Cutting a C₂₀H₁₆ dianion with three hexagons into fragments: lower bounds in the extended Hubbard model

The neutral parent is C₂₀H₁₆, with the SMILES C=C(C=Cc1ccccc1)c1cccc2ccccc12. Its 20 carbons, numbered in that order, have one π orbital each, and the 22 bonds are 1–2–…–10, 11–12–…–20, 2–11, 5–10, 11–20 and 15–20. The Hamiltonian is H = −t Σ hᵢⱼ + U Σ nᵢ↑nᵢ↓ + V Σ (nᵢ − 1)(nⱼ − 1), where hᵢⱼ = Σσ (c†ᵢσ cⱼσ + h.c.) hops along a bond. Here t = 1, U = 4 and V = 1.5 on the bonds, so energies are in units of t.

We bound E₀, the lowest energy of this finite lattice model with 22 π electrons, using interacting pieces of at most six atoms.

Bounds are rounded outwards (lower ones down, upper ones up, after a tiny safety margin that can shift even round values). Gaps and percentages come from the printed numbers.

From above, the best determinant found, with Sᶻ = 1, gives −8.083 and a matrix-product state of bond dimension 300 gives E₀ ≤ −10.295, with a hopping energy of −23.9. For a lower bound, put xᵢ = nᵢ − 1 and qᵢ = xᵢ²/2. Since Σxᵢ = 2, the on-site terms equal 4Σqᵢ + 4, and any multiple μ(Σxᵢ − 2) can be subtracted. If H is cut into pieces, E₀ is at least the sum of their lowest eigenvalues, each taken over all electron numbers N and spins S (Anderson's bound).

Start with the bonds. Each term is shared equally among those of the 22 pieces that contain it. Here μ = 3.6, which leaves a constant of 11.2. Like pieces share a row.

piece | how many | N, S | energy ≥
−h₁₂ + 4q₁ + (4/3)q₂ − 3.6x₁ − 1.2x₂ + 1.5x₁x₂ | 1 | 2, 0 | −2.271
−h₂₃ + (4/3)q₂ + 2q₃ − 1.2x₂ − 1.8x₃ + 1.5x₂x₃ | 8 | 2, 0 | −2.000
−h₂,₁₁ + (4/3)(q₂ + q₁₁) − 1.2(x₂ + x₁₁) + 1.5x₂x₁₁ | 3 | 2, 0 | −2.086
−h₃₄ + 2(q₃ + q₄) − 1.8(x₃ + x₄) + 1.5x₃x₄ | 10 | 3, 1/2 | −1.801

So E₀ ≥ 11.2 − 2.271 − 8×2.000 − 3×2.086 − 10×1.801 = −31.339. The pieces' ground states disagree: ⟨q₂⟩ is 0.259 in {2, 3} but 0.329 in {1, 2} (the symmetry-averaged trial state has 0.200). Moving a little of a term to the piece where it contributes the higher energy raises the sum.

The next table tunes the shares, then adds a free-electron piece that spans the whole graph (its minimum is −Σ|one-electron levels|), and then lets overlapping pieces trade terms Sᵢ·Sⱼ, xᵢxⱼ and longer hops that cancel in the sum. Each entry has its own tuned μ. A piece that lies inside a larger one is dropped. A linking piece is a bond that those rings miss, with its neighbours if that makes at most six.

pieces | how many | atoms in each | equal | tuned | free piece | trades | gap/hopping energy | seconds
bonds | 22 | 2 | −31.07 | −30.55 | −17.90 | −17.90 | 32% | 4.9
stars (an atom and its neighbours) | 19 | 3–4 | −16.93 | −14.43 | −14.22 | −13.43 | 13% | 8.4
connected triples | 29 | 3 | −19.30 | −17.11 | −15.26 | −14.36 | 17% | 11
hexagons with linking pieces | 7 | 4–6 | −14.22 | −12.43 | −12.20 | −11.75 | 6.1% | 24
connected sets of four | 43 | 4 | −19.07 | −13.62 | −13.54 | −12.76 | 10% | 55
bonds with all their neighbours | 21 | 4–6 | −16.63 | −13.18 | −13.11 | −12.21 | 8.0% | 65

For the hexagons with linking pieces, the three steps remove 46%, 6% and 11% of the equal shares' gap.

Here is a whole certificate on the hexagons with linking pieces, with the shares from the column “tuned” rounded. Here μ = 1.7, which leaves a constant of 7.4. A piece's slack is its mean in the trial state less its bound.

piece | copies | N, S | energy ≥ | slack
−0.5h₁₂ − 0.6h₂₃ − 0.3h₂,₁₁ − 0.2h₃₄ + 2q₁ + 1.9q₂ + 1.5q₃ + 0.4q₄ + 0.2q₁₁ − 0.8x₁ − 0.9x₂ − 0.7x₃ − 0.3x₄ − 0.1x₁₁ + 0.8x₁x₂ + 0.7x₂x₃ + 0.5x₂x₁₁ + 0.3x₃x₄ | 1 | 7, 1/2 | −1.490 | 0.185
−0.5(h₁₂ + h₁₁,₂₀) − 0.3h₂₃ − 0.7h₂,₁₁ − 0.4h₁₁,₁₂ + 2q₁ + 1.9q₂ + 0.6q₃ + 2.4q₁₁ + 0.2q₁₂ + 0.4q₂₀ − 0.9x₁ − 0.7x₂ − 0.1(x₃ + x₁₂ + x₂₀) − 0.6x₁₁ + 0.7(x₁x₂ + x₁₁x₂₀) + 0.5(x₂x₃ + x₁₁x₁₂) + x₂x₁₁ | 1 | 6, 0 | −2.119 | 0.378
−0.1h₂₃ − 0.4h₃₄ − 0.2h₄₅ + 0.2q₂ + 1.1q₃ + 1.3q₄ + 0.3q₅ − 0.1(x₂ + x₅) − 0.4(x₃ + x₄) + 0.3x₂x₃ + 0.5x₃x₄ + 0.4x₄x₅ | 1 | 4, 0 | −0.692 | 0.151
−0.4h₃₄ − 0.8h₄₅ − 0.3(h₅₆ + h₅,₁₀) + 0.8q₃ + 2.3q₄ + 2.7q₅ + 0.3(q₆ + q₁₀) − 0.5x₃ − x₄ − 0.9x₅ − 0.1(x₆ + x₁₀) + 0.7x₃x₄ + 1.1x₄x₅ + 0.6(x₅x₆ + x₅x₁₀) | 1 | 4, 0 | −1.702 | 0.307
−0.7(h₅₆ + h₅,₁₀) − (h₆₇ + h₇₈ + h₈₉ + h₉,₁₀) + q₅ + 3.7(q₆ + q₁₀) + 4(q₇ + q₈ + q₉) − 0.7x₅ − 1.6(x₆ + x₁₀) − 1.7(x₇ + x₈ + x₉) + 0.9(x₅x₆ + x₅x₁₀) + 1.5(x₆x₇ + x₇x₈ + x₈x₉ + x₉x₁₀) | 1 | 7, 1/2 | −4.685 | 0.127
−0.6h₁₁,₁₂ − 0.5h₁₁,₂₀ − (h₁₂,₁₃ + h₁₃,₁₄ + h₁₄,₁₅) − 0.4h₁₅,₂₀ + 1.4q₁₁ + 3.8q₁₂ + 4(q₁₃ + q₁₄) + 1.9q₁₅ + 1.5q₂₀ − x₁₁ − 1.6x₁₂ − 1.7(x₁₃ + x₁₄) − 0.8x₁₅ − 0.5x₂₀ + x₁₁x₁₂ + 0.8x₁₁x₂₀ + 1.5(x₁₂x₁₃ + x₁₃x₁₄ + x₁₄x₁₅) + 0.7x₁₅x₂₀ | 1 | 6, 0 | −4.188 | 0.584
−(h₁₅,₁₆ + h₁₆,₁₇ + h₁₇,₁₈ + h₁₈,₁₉ + h₁₉,₂₀) − 0.6h₁₅,₂₀ + 2.1(q₁₅ + q₂₀) + 4(q₁₆ + q₁₇ + q₁₈ + q₁₉) − 0.9x₁₅ − 1.7(x₁₆ + x₁₇ + x₁₈ + x₁₉) − 1.1x₂₀ + 1.5(x₁₅x₁₆ + x₁₆x₁₇ + x₁₇x₁₈ + x₁₈x₁₉ + x₁₉x₂₀) + 0.8x₁₅x₂₀ | 1 | 7, 1/2 | −5.106 | 0.555

So E₀ ≥ 7.4 − 1.490 − 2.119 − 0.692 − 1.702 − 4.685 − 4.188 − 5.106 = −12.582. The slacks add up to 2.287, which is this certificate's gap, and 26% of that lies in the piece on {11, 12, 13, 14, 15, 20}. The best entry in the table of all the cuts gives −11.75 ≤ E₀ ≤ −10.295.